Counting the levels of the Haken exciton potential

In the continuum in three dimensions, H = −½∇² + V(r) in atomic units, with V(r) = −(1 + 2(e^(−2r) + e^(−4r)))/r. For E = −0.01, −0.02 and −0.04, limit the number N(ℓ) of levels below E with angular momentum ℓ, and the total Σ(2ℓ + 1)N(ℓ).

Limits and their constants are rounded outwards to the digits shown (lower ones down, upper ones up), before being turned into whole counts; bounds on q may have an extra margin. The tables' limits and the percentages come from the printed numbers.

In t = ln r, N(ℓ) counts the levels of −d²/dt² − q below −λ², where λ = ℓ + ½ and q = r²(E − V)/0.5. At E = −0.01, q = r(2 − 0.02r + 4e^(−2r) + 4e^(−4r)), which peaks at r ≈ 50 and vanishes at 100. As q ≤ 50.01 ≤ 7.5², only ℓ ≤ 6 can count (Hardy). Each nodal interval needs its own share of ∫q₊^p dt, where q₊ = max(q, 0) (Bargmann for p = 1, otherwise Glaser–Martin–Grosse–Thirring):
∫q₊ dt ≈ 103.00, times 1/2, gives N ≤ 51.51/λ
∫q₊² dt ≈ 3340.4, times 3/16, gives N ≤ 626.4/λ³
∫q₊⁴ dt ≈ 5714400, times 945/8192, gives N ≤ 659200/λ⁷
∫√q₊ dt ≈ 24.324, times 2/π, gives N ≤ 15.49, as V is monotonic (Calogero–Cohn)
Solvable wells in t, with y ∝ r^b, give both limits. Morse's c + A(2y − y²) has ⌈(√A − √(λ² − c))/|b| − ½⌉ levels. A negative count means none. Interval arithmetic proves:
(a) Aimed at ℓ = 0, y = r/50 allows q ≥ 50(2y − y²), so N ≥ ⌈6.571 − λ⌉.
(b) Aimed at ℓ = 4, y = r/50 allows q ≤ 2.01 + 48(2y − y²), so N ≤ ⌈6.429 − √(λ² − 2.01)⌉ for λ² > 2.01.
(c) Aimed at ℓ = 0, y = (r/50)^(3/4) allows q ≤ 0.01 + 50(2y − y²), so N ≤ ⌈8.929 − 4√(λ² − 0.01)/3⌉.
The table has the three integral limits that depend on λ, which are to be rounded down, and the lettered ones, which are to be rounded up. Then come the range that all the limits prove, Calogero and Cohn's included, and the true N from a validated node count.
ℓ | p=1 | p=2 | p=4 | (a) | (b) | (c) | proved | N
0 | 103.1 | 5020 | 84400000 | 6.07 | none | 8.28 | 7–9 | 7
1 | 34.4 | 186 | 38600 | 5.07 | 5.94 | 6.94 | 6 | 6
2 | 20.7 | 40.1 | 1090 | 4.07 | 4.37 | 5.60 | 5 | 5
3 | 14.8 | 14.7 | 103 | 3.07 | 3.23 | 4.27 | 4 | 4
4 | 11.5 | 6.88 | 17.7 | 2.07 | 2.16 | 2.94 | 3 | 3
5 | 9.37 | 3.77 | 4.33 | 1.07 | 1.12 | 1.60 | 2 | 2
6 | 7.93 | 2.29 | 1.35 | 0.07 | 0.09 | 0.27 | 1 | 1
The total, 140, is bracketed by 7 + 18 + 25 + 28 + 27 + 22 + 13 = 140 and 9 + 18 + 25 + 28 + 27 + 22 + 13 = 142. For ℓ ≤ 6, Bargmann alone allows 692, and all the integrals 333. Numerically, as λ rises from ½, N drops at λ ≈ 1.00, 1.63, 2.57, 3.57, 4.57, 5.57 and 6.57. These have Σλ ≈ 25.48 and Σλ³ ≈ 619.7, which are 49% and 99% of their Lieb–Thirring limits, 51.51 and 626.4.

At E = −0.02, q = r(2 − 0.04r + 4e^(−2r) + 4e^(−4r)), which peaks at r ≈ 25 and vanishes at 50.0. As q ≤ 25.01 ≤ 5.5², only ℓ ≤ 4 can count. The integrals are about 53.000, 840.38, 357210 and 17.819, so N ≤ 26.51/λ, 157.6/λ³, 41210/λ⁷ and 11.35.
(a) Aimed at ℓ = 0, y = r/25 allows q ≥ 25(2y − y²), so N ≥ ⌈4.500 − λ⌉.
(b) Aimed at ℓ = 3, y = r/25 allows q ≤ 1.08 + 24(2y − y²), so N ≤ ⌈4.399 − √(λ² − 1.08)⌉ for λ² > 1.08.
(c) Aimed at ℓ = 0, y = (r/25)^(3/4) allows q ≤ 0.02 + 25(2y − y²), so N ≤ ⌈37/6 − 4√(λ² − 0.02)/3⌉.
ℓ | p=1 | p=2 | p=4 | (a) | (b) | (c) | proved | N
0 | 53.1 | 1270 | 5280000 | 4.00 | none | 5.53 | 4–6 | 5
1 | 17.7 | 46.7 | 2420 | 3.00 | 3.32 | 4.18 | 3–4 | 4
2 | 10.7 | 10.1 | 67.6 | 2.00 | 2.13 | 2.84 | 2–3 | 3
3 | 7.58 | 3.68 | 6.41 | 1.00 | 1.06 | 1.51 | 1–2 | 2
4 | 5.90 | 1.73 | 1.11 | 0.00 | 0.03 | 0.17 | 0–1 | 1
The total, 55, is bracketed by 4 + 9 + 10 + 7 = 30 and 6 + 12 + 15 + 14 + 9 = 56.

At E = −0.04, q = 2r(1 − 0.04r + 2e^(−2r) + 2e^(−4r)), which peaks at r ≈ 12 and vanishes at 25.0. As q ≤ 12.51 ≤ 4.5², only ℓ ≤ 3 can count. The integrals are about 28.000, 215.29, 22381 and 13.222, so N ≤ 14.01/λ, 40.37/λ³, 2582/λ⁷ and 8.42.
(a) Aimed at ℓ = 0, y = r/12 allows q ≥ 12(2y − y²), so N ≥ ⌈2.964 − λ⌉.
(b) Aimed at ℓ = 2, y = r/14 allows q ≤ 1.16 + 12(2y − y²), so N ≤ ⌈2.965 − √(λ² − 1.16)⌉ for λ² > 1.16.
(c) Aimed at ℓ = 0, y = (r/11)^(3/4) allows q ≤ 0.06 + 13(2y − y²), so N ≤ ⌈4.308 − 4√(λ² − 0.06)/3⌉.
ℓ | p=1 | p=2 | p=4 | (a) | (b) | (c) | proved | N
0 | 28.1 | 323 | 331000 | 2.46 | none | 3.73 | 3–4 | 4
1 | 9.34 | 11.97 | 152 | 1.46 | 1.93 | 2.34 | 2 | 2
2 | 5.61 | 2.59 | 4.24 | 0.46 | 0.71 | 0.991 | 1 | 1
3 | 4.01 | 0.95 | 0.41 | −0.54 | −0.36 | −0.34 | 0 | 0
The total, 15, is bracketed by 3 + 6 + 5 = 14 and 4 + 6 + 5 = 15.

Where the rounded working above lands on a short decimal, the bound is taken one unit further out, to allow for the digits not shown.